Proving the ground-state spin of a seven-site cluster with 11 bonds as a hopping varies

The seven sites have one orbital each, and the 11 bonds are 1–2–3–4–5–6, 1–3, 1–5, 1–6, 3–7, 4–7 and 5–7. The Hamiltonian is H = −t Σ hᵢⱼ + U Σ nᵢ↑nᵢ↓, where hᵢⱼ = Σσ (c†ᵢσ cⱼσ + h.c.) hops along a bond. Here t = 1 and U = 4, so energies are in units of t.

Let H(λ) be this Hamiltonian with the hopping on 1–2 and 1–6 multiplied by λ. E(S) is the finite model's lowest energy with four electrons and total spin S. Which spin is lowest at each point of 1 ≤ λ ≤ 2?

Lower bounds are rounded down, intervals where the spin is proved are rounded inwards, and those that contain a crossing outwards. Percentages come from the printed intervals.

Values on a grid prove nothing in between, but each E is a minimum of functions linear in λ, and so is concave. It therefore lies above the chord through any two lower bounds, between their points, and below the straight line ⟨H(λ)⟩ of any one trial state, whose slope is that state's hopping energy on the scaled bonds per unit λ. The lower bounds below come from verified Cholesky factorizations (the numbers of multiplets are 196 for S = 0 and 210 for S = 1; 0.2 s in all), and the lines from the lowest state at each point, rounded upwards.

λ | E(0) ≥ | line above E(0) | E(1) ≥ | line above E(1) | other spins ≥
1 | −7.4778 | −5.4442 − 2.0334λ | −7.6187 | −6.0596 − 1.5589λ | −4.5334
1.265 | −8.0437 | −5.2385 − 2.2174λ | −8.0448 | −5.9468 − 1.6584λ | −4.8582
1.3 | −8.1216 | −5.2166 − 2.2345λ | −8.1030 | −5.9289 − 1.6723λ | −4.9017
2 | −9.7719 | −4.8671 − 2.4523λ | −9.3796 | −5.4151 − 1.9822λ | −5.7937

The lines above E(0) from λ = 1.3 and 2 meet at λ ≈ 1.6047, at a height of −8.8023. The nearest rival chord, under E(1), is at −8.6587 there and clears both ends too, so S = 0 on that whole interval. Between λ = 1 and 1.265, the chord under E(0) minus the line −6.0596 − 1.5589λ above E(1) goes from 0.1407 to −0.0120915, which gives S = 1 from 1 up to 1.244. Between λ = 1.3 and 1.265, the chord under E(1) minus the line −5.2166 − 2.2345λ above E(0) goes from 0.01845 to −0.0015575, which gives S = 0 from 1.3 down to 1.268. The points were chosen one at a time, each near the middle of a long stretch that was still open. Using every interval's chords and the lines from its two ends, they decide this much:

point added | proved | share of the range left open
1 and 2 | S = 1 on (1, 1.19); S = 0 on (1.44, 2) | 25%
1.3 | S = 1 on (1, 1.26); S = 0 on (1.271, 2) | 1.1%
1.265 | S = 1 on (1, 1.2667); S = 0 on (1.2674, 2) | 0.070%

The triplet and the singlet cross somewhere in 1.2667 ≤ λ ≤ 1.2674. At λ = 1.265 their lines' slopes are −1.6584 and −2.2174, so raising λ favours the singlet.